The anatomy of a DQG certificate for quintet CoF₆³⁻, (14e, 10o)

The model geometry, chosen for the quintet, is Oh, with these bond lengths in Å: each Co–F 1.89. H is the Coulomb Hamiltonian of 14 electrons in the 10 natural orbitals of a ⁵B₂g CASSCF/def2-SVP solution, with 35 inner orbitals (10 ag, 1 b₁g, 2 b₂g, 1 b₃g, 7 b₁u, 7 b₂u, 7 b₃u) kept full. This finite model is defined by its integrals in double precision, and its lower bounds say nothing about the continuum.

Orbitals (D2h labels; main atomic weights; outer means beyond the valence shells):
1 (b₂g): Co 3d
2 (b₁g): π(Co–F); F2/F5 2p 71%, F3/F6 2p 26%
3 (b₃g): π(Co–F); F2/F5 2p 71%, F1/F4 2p 26%
4 (ag): σ(Co–F); F1/F3/F4/F6 2p 89%, Co 3d 10%
5 (ag): σ(Co–F2, Co–F5); F2/F5 2p 78%, Co 3d 12%
6 (b₁g), 7 (b₃g), 8 (ag): Co 3d
9 (ag): σ*(Co–F2, Co–F5); Co 3d 85%, F2/F5 2p 8%
10 (ag): outer

The determinant Φ with occupations |2222211110⟩ and unpaired spins up lies at −1977.0882 hartree. E is H's lowest quintet eigenvalue, in millihartree (mEh) from there, and −E will be called the correlation energy. Which spin and symmetry blocks of the D, Q and G conditions carry the lower bound, and which squares hold its slack?

Energy bounds are rounded outwards (lower ones down, upper ones up). The gaps and percentages that follow come from the printed numbers, except the channels' shares in Φ and Ψ, which are rounded to add up to 100%.

⟨H⟩ is linear in the one- and two-electron density matrices (the moments), so its minimum under conditions that every state obeys is a lower bound, here certified in interval arithmetic. The minimizing moments are called the optimum. With annihilators a, occupations n = a†a and their total N, ⟨B†B⟩ ≥ 0 for any linear combination B of monomials aa (D), a†a† (Q) or a†a (G). For aaa (T1) or a†aa (T2), the three-electron terms cancel in ⟨B†B + BB†⟩ ≥ 0. T2′ is ⟨B†B + CC†⟩ ≥ 0, where C is of type a†aa and B adds single annihilators to it. The moments are averaged over the quintet (Φ's and Ψ's below, too), and obey the sum rules ⟨S²⟩ = 6 and ⟨X(N − 14)⟩ = 0 for X = 1 or a†a. So the 14 electrons form 25 singlet and 66 triplet pairs, and the 6 holes 3 and 12. The singlet operators are P(p,q) = (a_p↑a_q↓ + a_q↑a_p↓)/√2, P(p,p) = a_p↑a_p↓ and C(p,q) = (a†_p↑a_q↑ + a†_p↓a_q↓)/√2, and the triplets are represented by R(p,q) = a_p↑a_q↑ and M(p,q) = a†_p↑a_q↓. Each condition thus splits into a singlet and a triplet channel, which are matrices with a row for each operator.

Full CI (590 ⁵B₂g functions) gives a state Ψ with the leading weights |2222211110⟩ 0.996, |2222111111⟩ 0.0011, |2222011112⟩ 0.00055, |2221111220⟩ 0.00037, |1221222110⟩ 0.00033, |2122121120⟩ 0.00022 and occupations 1.999, 1.999, 1.999, 1.999, 1.996, 1.001, 1.001, 1.001, 1.001, 0.003. Another quintet lies only about 13 mEh higher, so an optimum may resemble a mixture of states more than Ψ. Ψ proves E ≤ −7.38 and is numerically exact, so a lower bound's gap to that is its own slack. DQG gives E ≥ −26.87 in 0.4 s, a gap of 19.49 mEh, or 264% of the correlation energy.

The multipliers found write H − L = Σ w B†B, with L the bound and w ≥ 0 in mEh, up to the sum rules and the spin average. So in Φ the squares add up to −L = 26.87 mEh. These are the largest, with the leading terms of each normalized B (all such details are uncertified).
block | terms of B that annihilate Φ | its other terms | w | ⟨B†B⟩ in Φ | product
G singlet B₁g | 0.51 C(5,6) + 0.45 C(6,8) + 0.37 C(2,4) + … | 0.24 C(7,1) + … | 185 | 0.028 | 5.18
G singlet B₃g | 0.51 C(5,7) − 0.45 C(7,8) − 0.37 C(3,4) + … | 0.24 C(6,1) + … | 185 | 0.028 | 5.18
G singlet Ag | 0.45 C(9,10) − 0.35 C(5,9) − 0.34 C(10,10) + … | −0.30 C(5,5) + 0.24 C(8,8) + 0.22 C(1,1) + 0.21 C(6,6) + 0.21 C(7,7) + … | 1889 | 0.0024 | 4.53
G triplet Ag | 0.89 M(5,10) + 0.40 M(10,10) + … | −0.03 M(10,5) + 0.03 M(9,9) + 0.02 M(9,5) | 1128 | 0.0018 | 2.03
That is 63% of the sum.

In Ψ they add up to the gap, and the bound would be exact if every B annihilated Ψ. These are the largest there.
block | terms of B that annihilate Φ | its other terms | w | ⟨B†B⟩ in Ψ | product
G singlet B₃g | 0.51 C(5,7) − 0.45 C(7,8) − 0.37 C(3,4) + … | 0.24 C(6,1) + … | 185 | 0.027 | 5.00
G singlet B₁g | 0.51 C(5,6) + 0.45 C(6,8) + 0.37 C(2,4) + … | 0.24 C(7,1) + … | 185 | 0.027 | 5.00
G singlet B₂g | 0.61 C(1,9) + 0.40 C(2,7) + 0.40 C(3,6) + … | 0.15 C(9,1) | 97.4 | 0.012 | 1.17
G singlet Ag | 0.49 C(3,7) + 0.49 C(2,6) − 0.44 C(5,9) + … | −0.30 C(8,8) + 0.30 C(9,9) − 0.17 C(4,4) + 0.13 C(5,5) + 0.12 C(6,6) + … | 143 | 0.0075 | 1.07
That is 63% of the sum.

Each channel's share of those two sums, over all its squares before rounding, and the bound without it:
channel | rows | in Φ | in Ψ | E ≥ without it | factor on the gap
D singlet | 55 | 2% | 1% | −27.35 | ×1.02
D triplet | 45 | < 1% | < 1% | −26.92 | ×1.00
Q singlet | 55 | 4% | 3% | −83.5 | ×3.91
Q triplet | 45 | 2% | 2% | −28.0 | ×1.06
G singlet | 100 | 83% | 90% | −474 | ×23.9
G triplet | 100 | 9% | 4% | −28.0 | ×1.06

Without the G singlet, the optimum violates G, for example on orbitals 7 [Co 3d] and 10 [outer]. For B = a†₇↑a₁₀↑, B†B = (1−n₇↑)n₁₀↑ = n₁₀↑ − n₇↑n₁₀↑ has the mean 0.001 in Ψ, but −0.093 in that optimum.

Without the Q singlet, the optimum violates Q, for example on orbital 1 [Co 3d]. For B = a†₁↑a†₁↓, B†B = (1−n₁↑)(1−n₁↓) = 1 − n₁↑ − n₁↓ + n₁↑n₁↓ has the rounded mean 0.000 in Ψ, but −0.111 in that optimum.

Without the Q triplet, the optimum violates Q, for example on orbitals 4 [σ(Co–F)] and 8 [Co 3d]. For B = a†₄↑a†₈↑, B†B = (1−n₄↑)(1−n₈↑) = 1 − n₄↑ − n₈↑ + n₄↑n₈↑ has the mean 0.0001 in Ψ, but −0.0004 in that optimum.

Without the G triplet, the optimum violates G, for example on orbital 10 [outer]. For B = a†₁₀↑a₁₀↓, B†B = (1−n₁₀↑)n₁₀↓ = n₁₀↓ − n₁₀↑n₁₀↓ has the mean 0.0010 in Ψ, but −0.0017 in that optimum.

Dropping a single symmetry block of G gives these lower bounds, and factors on the gap.
symmetry | rows | singlet | triplet
Ag | 34 | −417 (×21.0) | −28.0 (×1.06)
B₁g | 24 | −50.9 (×2.23) | −26.87 (×1.00)
B₂g | 18 | −51.5 (×2.26) | −26.87 (×1.00)
B₃g | 24 | −50.9 (×2.23) | −26.87 (×1.00)

Adding three-index channels to DQG, one at a time:
added | rows | E ≥ | gap closed | seconds
T1 doublet | 330 | −25.61 | 6.5% | 0.9
T1 quartet | 120 | −26.15 | 3.7% | 0.5
T2′ doublet | 1010 | −13.27 | 70% | 7.3
T2′ quartet | 450 | −25.87 | 5.1% | 1.3
all four | 1910 | −13.25 | 70% | 9.9